Ising model on the triangles-in-kagome lattice, with J₁, J₁′, J₂′ and h

The infinite triangles-in-kagome lattice has sites (2,0), (0,2), (2,2) of type A and (−1,−1), (2,−1), (1,1), (2,1), (−1,2), (1,2) of type B, repeated with periods (4,0) and (0,4), with metric R² = x² + xy + y². Each site has a spin σ = ±1, and H = Σ J σᵢσⱼ − Σ h σᵢ, counting each pair once, with couplings labelled by symmetry class.

class | R² | example | pairs per site
1 | 1 | (2,0) to (1,1), A–B | 4/3
1′ | 1 | (1,1) to (2,1), B–B | 2/3
2′ | 3 | (2,−1) to (1,1), B–B | 2/3

Bound the ground-state energy per site, E₀, for (J₁, J₁′, J₂′, h) = (2, 2, 1, 2), (6, 6, 7, 1), (2, −1, 2, 6) and (−3, −1, 1, 1).

With spatial averages M = ⟨σ⟩ and C = ⟨σᵢσⱼ⟩, the energy per site is E = (4/3)J₁C₁ + (2/3)J₁′C₁′ + (2/3)J₂′C₂′ − (1/3)hM_A − (2/3)hM_B. An inequality that holds in every state of a small cluster can be averaged over all the cluster's symmetry images. That makes it a linear constraint on these moments in any configuration, periodic or not. Below, a, b, c, … are the values on a cluster's sites, in order, and brackets give the classes of their pairs. Each step adds a constraint that the last optimum violates, and minimizes E again. The steps were picked from a wider search, with the final certificate known.

For (2, 2, 1, 2), E = −(2/3)M_A − (4/3)M_B + (8/3)C₁ + (4/3)C₁′ + (2/3)C₂′. Term by term, E ≥ −20/3 at the moments (M_A, M_B, C₁, C₁′, C₂′) = (1, 1, −1, −1, −1).
On the pair a (2,0), b (1,1) [types AB; in class 1], L₁ = ⟨(1−a)(1−b)⟩ = 1 − M_A − M_B + C₁ ≥ 0. It was −2 at the last optimum; now linear programming gives E ≥ −16/3 at (−1, 1, −1, −1, −1).
On (2,−1), (1,1) [types BB; in class 2′], L₂ = ⟨(1−a)(1−b)⟩ = 1 − 2M_B + C₂′ ≥ 0. It was −2; now E ≥ −14/3 at (0, 0, −1, −1, −1).
On the equilateral triangle a (2,0), b (1,1), c (2,1) [types ABB; ab, ac in class 1; bc in 1′], ⟨(a+b+c)²⟩ = 3 + 4C₁ + 2C₁′ ≥ 1, as the sum is odd, so L₃ = 1 + 2C₁ + C₁′ ≥ 0. It was −2; now E ≥ −8/3 at (1, 0, 0, −1, −1).
On (1,1), (2,1), (1,2) [types BBB; all pairs in class 1′], (a+b+c)² ≥ 1 gives L₄ = 1 + 3C₁′ ≥ 0. It was −2; now E ≥ −22/9 at (2/3, 0, −1/3, −1/3, −1).
On (2,−1), (2,0), (1,1) [types BAB; ab, bc in 1; ac in 2′], (a+b+c)² ≥ 1 gives L₅ = 1 + 2C₁ + C₂′ ≥ 0. It was −2/3; now E ≥ −20/9 at (1/3, 1/3, −1/3, −1/3, −1/3).
The certificate is E + 20/9 = (2/3)L₁ + (1/3)L₂ + (2/3)L₃ + (2/9)L₄ + (1/3)L₅, in which no term is negative. From above, a search of periodic cells suggests σ = −1 only where 2x + y ≡ 0 mod 4 (9-site cell). Per cell 8 of 12, 4 of 6 and 4 of 6 pairs are antiparallel, which matches the optimum, so E₀ = −20/9.
Relative to the ordering energy (a uniformly random configuration’s energy minus this one’s), 20/9, the gap went 200%, 140%, 110%, 20%, 10%, 0, and dropping one constraint reopens it to 20% (L₁), 20% (L₂), 40% (L₃), 20% (L₄) or 10% (L₅). For general couplings the multipliers are h/3 on L₁, h/6 on L₂, (2J₁ − 2J₂′)/3 on L₃, (2J₁′ + 2J₂′ − 2J₁)/9 on L₄ and (4J₂′ − h)/6 on L₅. Varying h alone, the proof holds for 0 ≤ h ≤ 4.

For (6, 6, 7, 1), E = −(1/3)M_A − (2/3)M_B + 8C₁ + 4C₁′ + (14/3)C₂′. With L₁ to L₅, E ≥ −19/3 at (1, 0, 0, −1/3, −1).
The certificate is E + 19/3 = (1/3)L₁ + (1/6)L₂ + (4/3)L₄ + (23/6)L₅ + (2/3)(1 + C₂′). Take σ = −1 only at (1,−2), (3,−2), (1,1), (2,1), (2,3), (3,3), with periods (4,0), (−4,8) (18-site cell). Per cell 12 of 24, 8 of 12 and 12 of 12 pairs are antiparallel, which matches the optimum, so E₀ = −19/3.
Relative to the ordering energy, 19/3, dropping one constraint reopens the gap to 5.3% (L₂), 42% (L₄) or 40% (L₅). Dropping just L₁ costs nothing. The simpler choice of σ = −1 only where 2x + y ≡ 0 mod 4 (9-site cell) has moments (1/3, 1/3, −1/3, −1/3, −1/3), so the certificate's nonzero term is 1 + C₂′ = 2/3, and it lies (2/3)·(2/3) = 4/9 above the lower bound.

For (2, −1, 2, 6), E = −2M_A − 4M_B + (8/3)C₁ − (2/3)C₁′ + (4/3)C₂′. With L₁ to L₅, E ≥ −4 at (1, 0, 0, 1, −1).
The certificate is E + 4 = 2L₁ + L₂ + (1/3)L₅ + (2/3)(1 − C₁′). Take σ = −1 on type A and σ = +1 on type B. Per cell 12 of 12, 0 of 6 and 0 of 6 pairs are antiparallel, and the moments are (−1, 1, −1, 1, 1), so E₀ = −4.
Relative to the ordering energy, 4, dropping one constraint reopens the gap to 100% (L₁), 50% (L₂) or 17% (L₅).

For (−3, −1, 1, 1), E = −(1/3)M_A − (2/3)M_B − 4C₁ − (2/3)C₁′ + (2/3)C₂′. With L₁ to L₅, E ≥ −17/3 at (1, 0, 1, 1, −1).
On the sites of L₁, L₆ = ⟨(1−a)(1+b)⟩ = 1 − M_A + M_B − C₁ ≥ 0. It was −1; now E ≥ −16/3 at (0, 0, 1, 1, −1).
On the sites of L₅, (a−b+c)² ≥ 1 gives L₇ = 1 − 2C₁ + C₂′ ≥ 0. It was −2; now E ≥ −5 at (1, 1, 1, 1, 1).
The certificate is E + 5 = (1/3)L₂ + (1/3)L₇ + (1/3)(1 − M_A) + (10/3)(1 − C₁) + (2/3)(1 − C₁′). Take σ = +1 everywhere. Per cell 0 of 12, 0 of 6 and 0 of 6 pairs are antiparallel, which matches the optimum, so E₀ = −5.
Relative to the ordering energy, 5, the gap went 13%, 6.7%, 0, and dropping one constraint reopens it to 6.7% (L₇). Dropping just L₂ costs nothing. As C₂′ = 1 + L₇ − 2(1 − C₁), and C₂′ ≤ 1 always, any configuration within ε of E₀ has 1 − (3/5)ε ≤ C₂′ ≤ 1.

The searches whose results were kept took under 0.01 s, with candidate clusters and inequalities already listed.